A lower bound from overlapping impurity models for an acyclic C₁₃H₁₅ cation in the Hubbard model

The neutral parent is C₁₃H₁₅, with the SMILES [CH2]C(=C)C=CC(=C)C([CH2])=CC([CH2])=C. Its 13 carbons, numbered in that order, have one π orbital each, and the 12 bonds are 1–2–3, 4–5–6–7, 8–9, 10–11–12, 2–4, 6–8, 8–10 and 11–13. The Hamiltonian is H = −t Σ hᵢⱼ + U Σ nᵢ↑nᵢ↓, where hᵢⱼ = Σσ (c†ᵢσ cⱼσ + h.c.) hops along a bond. Here t = 1 and U = 4, so energies are in units of t.

We bound E₀, the lowest energy of this finite lattice model with 12 π electrons, by writing H as small impurity models plus free electrons.

Bounds are rounded outwards (lower ones down, upper ones up). Gaps and their percentages come from the printed numbers.

The Hückel levels are ±2.172, ±1.866, ±1.601, ±1, ±0.487 and 0 (three times), so 12 free electrons leave an open shell, with two in the three orbitals at 0. The best determinant found, which breaks spin symmetry with |n↑ − n↓| up to 0.89, gives −6.362 and a matrix-product state of bond dimension 320 gives E₀ ≤ −7.642. The difference, 1.280, serves as the correlation energy.

Let P be the spin-summed density matrix of free electrons at a temperature τ. For τ = 1, the best of seven tried for single atoms, the chemical potential is −0.22 and the occupations, each rounded from its full value, are 1.75, 1.68, 1.60, 1.37, 1.13, 0.89 (×3), 0.66, 0.46, 0.28, 0.22 and 0.17. In P, atom i is tied to just one other orbital, its bath fᵢ ∝ Σ Pᵢⱼcⱼ over j ≠ i. Since 4n↑n↓ = 2(n − 1)² + 2(n − 1), we take from H, for each atom, the two-orbital piece 2(nᵢ − 1)² − vΣσ(c†ᵢσfᵢσ + h.c.) + a(nᵢ − 1) + b(Σσ f†ᵢσfᵢσ − 1), with fᵢ normalized. What remains has no interaction, and the lowest energies of all the parts add up to a lower bound, although the fᵢ overlap. A piece's lowest energy is taken over all electron numbers. Below, fᵢ is row i of 100P, rounded and without its smallest entries, for the first of the equivalent atoms; v, a and b are tuned; and the slack is the piece's mean in the symmetry-averaged trial state less its bound.

atoms | fᵢ ∝ | v | a | b | energy ≥ | slack
1, 3 | 40c₂ − 3c₅ + 2c₃ + 2c₄ | 0.34 | 0.9 | 0.14 | −0.2341 | 0.131
2 | 40c₁ + 40c₃ + 38c₄ − 2c₆ | 0.96 | 0.69 | 0.28 | −1.1792 | 0.188
4 | 41c₅ + 38c₂ − 3c₇ + 2c₁ + 2c₃ − 2c₈ | 0.49 | 0.85 | 0.21 | −0.4256 | 0.146
5 | 41c₄ + 38c₆ − 3c₁ − 3c₃ + 2c₇ − 2c₉ − 2c₁₀ | 0.64 | 0.83 | 0.16 | −0.6582 | 0.159
6 | 41c₇ + 38c₅ + 36c₈ − 2c₂ − 2c₁₁ | 0.68 | 0.7 | 0.31 | −0.6998 | 0.156
7 | 41c₆ − 3c₄ − 3c₉ + 2c₅ − 2c₁₀ | 0.44 | 0.86 | 0.22 | −0.3551 | 0.093
8 | 41c₉ + 38c₁₀ + 36c₆ − 2c₄ − 2c₁₂ − 2c₁₃ | 0.83 | 0.77 | 0.26 | −0.9596 | 0.186
9 | 41c₈ − 3c₇ − 2c₅ + 2c₁₀ − 2c₁₁ | 0.35 | 0.89 | 0.15 | −0.2449 | 0.132
10 | 38c₈ + 38c₁₁ − 2c₅ − 2c₇ + 2c₉ + 2c₁₂ + 2c₁₃ | 0.5 | 0.84 | 0.13 | −0.4464 | 0.235
11 | 40c₁₂ + 40c₁₃ + 38c₁₀ − 2c₆ − 2c₉ | 0.98 | 0.6 | 0.17 | −1.2162 | 0.194
12, 13 | 40c₁₁ − 2c₈ + 2c₁₀ + 2c₁₃ | 0.36 | 0.89 | 0.16 | −0.2566 | 0.141

The 13 pieces add up to at least −7.1664. H's one-body matrix less theirs has eigenvalues e = −1.618, −1.353, −1.134, −1.014, −0.934, −0.931, −0.929, −0.926, −0.925, −0.915, −0.897, −0.806 and −0.719, and the remainder is Σ e(n − 1) over those orbitals, plus (U/2)(12 − 13) = −2. With 12 electrons Σ e(n − 1) is at least −0.867, so E₀ ≥ −2 − 0.867 − 7.1664 = −10.0334. The 13 pieces' slacks add up to 2.033, which is 85% of the 2.3914 between this and the upper bound.

With P unrounded, τ sets how far the baths reach. A piece can also be a bond with its baths (orthogonalized to it and each other), any one-body terms and tuned shares of U. Each bound is found and verified in about 0.2 s for atoms and 0.9 s for bonds, and gaps are shares of the correlation energy.

τ | neighbours' share of Σ Pᵢⱼ², i ≠ j | E₀ ≥ from 13 atoms | gap | E₀ ≥ from 12 bonds | gap
0.1 | 89% | −10.598 | 231% | −8.843 | 94%
0.2 | 91% | −10.442 | 219% | −8.826 | 93%
0.3 | 94% | −10.267 | 205% | −8.792 | 90%
0.5 | 97% | −10.060 | 189% | −8.691 | 82%
0.7 | 99% | −9.990 | 183% | −8.608 | 75%
1 | 99% | −9.980 | 183% | −8.572 | 73%
2 | 99.9% | −10.028 | 186% | −8.644 | 78%

At τ = 1, the 15 connected triples with their baths (up to six orbitals, 36 s) give E₀ ≥ −8.158, a gap of 40%. Without baths, the bounds and gaps are −14.253 (516%) for atoms, −11.811 (326%) for bonds, −9.846 (172%) for triples and −8.406 (60%) for connected sets of four. At best, −8.158 ≤ E₀ ≤ −7.642. At other U, the best of those temperatures give:

U | best determinant | E₀ ≤ | τ | E₀ ≥ from atoms | gap | τ | E₀ ≥ from bonds | gap
1 | −11.714 | −11.890 | 0.1 | −12.651 | 432% | 0.1 | −12.133 | 138%
2 | −9.409 | −10.018 | 0.3 | −11.569 | 255% | 0.7 | −10.615 | 98%
8 | −3.982 | −5.312 | 2 | −8.286 | 224% | 2 | −6.706 | 105%